Temple's inequality for two bosons and an impurity on a triangle

The bonds ⟨ij⟩ are 1–2, 1–3, 2–3. Two bosons hop with amplitude −t and an impurity with −t′. Two bosons on one site have energy U, and each boson on the impurity's site adds V. Enclose the lowest eigenvalue E₀ for
  (a) t = 1; t′ = 4; U = 2; V = 6
  (b) t = 3; t′ = 4; U = −4; V = −1
  (c) t = 1; t′ = 4; U = 6; V = −2

Bounds on energies and overlaps are rounded outwards (lower ones down, upper ones up). Percentages come from the rounded numbers as printed.

(a) Let ψ depend on the particles' sites, in the order named. No off-diagonal element is positive, so by Perron–Frobenius some ground state is nonnegative and has every symmetry. Up to the site permutations (1 2 3) and (1 2), and exchanging the bosons, the amplitudes (with their weights) are ψ₁ on [1,1,1] (3), ψ₂ on [1,1,2] (6), ψ₃ on [1,2,1] (12), ψ₄ on [1,2,3] (6). The weight w counts the configurations that share an amplitude. H is symmetric for the squared norm Σ wψ², and ⟨H⟩ = Σ wψ(Hψ)/Σ wψ². On the amplitudes, H acts as
  (Hψ)₁ = 14ψ₁ − 8ψ₂ − 4ψ₃
  (Hψ)₂ = −4ψ₁ − 2ψ₂ − 2ψ₃ − 2ψ₄
  (Hψ)₃ = −ψ₁ − ψ₂ + ψ₃ − 5ψ₄
  (Hψ)₄ = −2ψ₂ − 10ψ₃

Delete row and column 4. What is left maps (2, 4, 1) to (−8, −18, −5), so none of its levels is below the smallest entry-by-entry ratio of the second vector to the first (Barta). By interlacing, the second level of these equations is at least β = −5. Then ⟨(H − E₀)(H − β)⟩ ≥ 0 gives E₀ ≥ ⟨H⟩ − σ²/(β − ⟨H⟩), for a state of variance σ² with ⟨H⟩ < β (Temple), while E₀ ≤ ⟨H⟩.

ψ = (1, 2, 2, 3) has Hψ = (−10, −18, −16, −24), and
  ⟨ψ|ψ⟩ = 3 + 24 + 48 + 54 = 129
  ⟨ψ|Hψ⟩ = −30 − 216 − 384 − 432 = −1062
  ⟨Hψ|Hψ⟩ = 300 + 1944 + 3072 + 3456 = 8772
So ⟨H⟩ = −1062/129 = −354/43 ≤ −8.2325 and σ² = 8772/129 − (1062/129)² ≈ 0.2250. In terms of the three sums, Temple's bound is (β⟨ψ|Hψ⟩ − ⟨Hψ|Hψ⟩)/(β⟨ψ|ψ⟩ − ⟨ψ|Hψ⟩), so E₀ ≥ [−5·(−1062) − 8772]/[−5·129 + 1062] = −1154/139 ≥ −8.3022.

ψ = (6, 12, 10, 15) has Hψ = (−52, −98, −83, −124), and
  ⟨ψ|ψ⟩ = 108 + 864 + 1200 + 1350 = 3522
  ⟨ψ|Hψ⟩ = −936 − 7056 − 9960 − 11160 = −29112
  ⟨Hψ|Hψ⟩ = 8112 + 57624 + 82668 + 92256 = 240660
So ⟨H⟩ = −29112/3522 = −4852/587 ≤ −8.2657 and σ² = 240660/3522 − (29112/3522)² ≈ 0.0077. Then E₀ ≥ [−5·(−29112) − 240660]/[−5·3522 + 29112] ≥ −8.2682. This state's squared overlap with the ground state is at least (β − ⟨H⟩)/(β − E₀) (Eckart), and so by the lower bound at least 0.999.

Hence −8.2682 ≤ E₀ ≤ −8.2657, a gap of 0.030% of the trial energy's depth below the best unsymmetrized configuration (at 0). Numerically (uncertified) E₀ ≈ −8.26621, so the lower bound has 80% of the slack.

(b) Now
  (Hψ)₁ = −6ψ₁ − 8ψ₂ − 12ψ₃
  (Hψ)₂ = −4ψ₁ − 8ψ₂ − 6ψ₃ − 6ψ₄
  (Hψ)₃ = −3ψ₁ − 3ψ₂ − 8ψ₃ − 7ψ₄
  (Hψ)₄ = −6ψ₂ − 14ψ₃

Delete row and column 3. What is left maps (2, 2, 1) to (−28, −30, −12), so β = −15.

ψ = (4, 4, 3, 3) has Hψ = (−92, −84, −69, −66), and
  ⟨ψ|ψ⟩ = 48 + 96 + 108 + 54 = 306
  ⟨ψ|Hψ⟩ = −1104 − 2016 − 2484 − 1188 = −6792
  ⟨Hψ|Hψ⟩ = 25392 + 42336 + 57132 + 26136 = 150996
So ⟨H⟩ = −6792/306 = −1132/51 ≤ −22.1960 and σ² = 150996/306 − (6792/306)² ≈ 0.7851. Then E₀ ≥ [−15·(−6792) − 150996]/[−15·306 + 6792] = −8186/367 ≥ −22.3052.

ψ = (16, 14, 12, 11) has Hψ = (−352, −314, −263, −252), and
  ⟨ψ|ψ⟩ = 768 + 1176 + 1728 + 726 = 4398
  ⟨ψ|Hψ⟩ = −16896 − 26376 − 37872 − 16632 = −97776
  ⟨Hψ|Hψ⟩ = 371712 + 591576 + 830028 + 381024 = 2174340
So ⟨H⟩ = −97776/4398 ≤ −22.2319 and σ² = 2174340/4398 − (97776/4398)² ≈ 0.1345. Then E₀ ≥ [−15·(−97776) − 2174340]/[−15·4398 + 97776] ≥ −22.2506. This state's squared overlap with the ground state is at least 0.997.

Hence −22.2506 ≤ E₀ ≤ −22.2319, a gap of 0.12% of the trial energy's depth below the best unsymmetrized configuration (at −6). Numerically E₀ ≈ −22.2377, so the lower bound has 69% of the slack.

(c) Now
  (Hψ)₁ = 2ψ₁ − 8ψ₂ − 4ψ₃
  (Hψ)₂ = −4ψ₁ + 2ψ₂ − 2ψ₃ − 2ψ₄
  (Hψ)₃ = −ψ₁ − ψ₂ − 7ψ₃ − 5ψ₄
  (Hψ)₄ = −2ψ₂ − 10ψ₃

Delete row and column 3. What is left maps (5, 4, 2) to (−22, −16, −8), so β = −22/5.

ψ = (1, 1, 2, 2) has Hψ = (−14, −10, −26, −22), and
  ⟨ψ|ψ⟩ = 3 + 6 + 48 + 24 = 81
  ⟨ψ|Hψ⟩ = −42 − 60 − 624 − 264 = −990
  ⟨Hψ|Hψ⟩ = 588 + 600 + 8112 + 2904 = 12204
So ⟨H⟩ = −990/81 = −110/9 ≤ −12.2222 and σ² = 12204/81 − (990/81)² ≈ 1.2840. Then E₀ ≥ [−(22/5)·(−990) − 12204]/[−(22/5)·81 + 990] = −545/44 ≥ −12.3864.

ψ = (5, 4, 10, 9) has Hψ = (−62, −50, −124, −108), and
  ⟨ψ|ψ⟩ = 75 + 96 + 1200 + 486 = 1857
  ⟨ψ|Hψ⟩ = −930 − 1200 − 14880 − 5832 = −22842
  ⟨Hψ|Hψ⟩ = 11532 + 15000 + 184512 + 69984 = 281028
So ⟨H⟩ = −22842/1857 = −7614/619 ≤ −12.3004 and σ² = 281028/1857 − (22842/1857)² ≈ 0.0325. Then E₀ ≥ [−(22/5)·(−22842) − 281028]/[−(22/5)·1857 + 22842] ≥ −12.3046. This state's squared overlap with the ground state is at least 0.999.

Hence −12.3046 ≤ E₀ ≤ −12.3004, a gap of 0.041% of the trial energy's depth below the best unsymmetrized configuration (at −2). Numerically E₀ ≈ −12.30252, so the upper bound has 50% of the slack.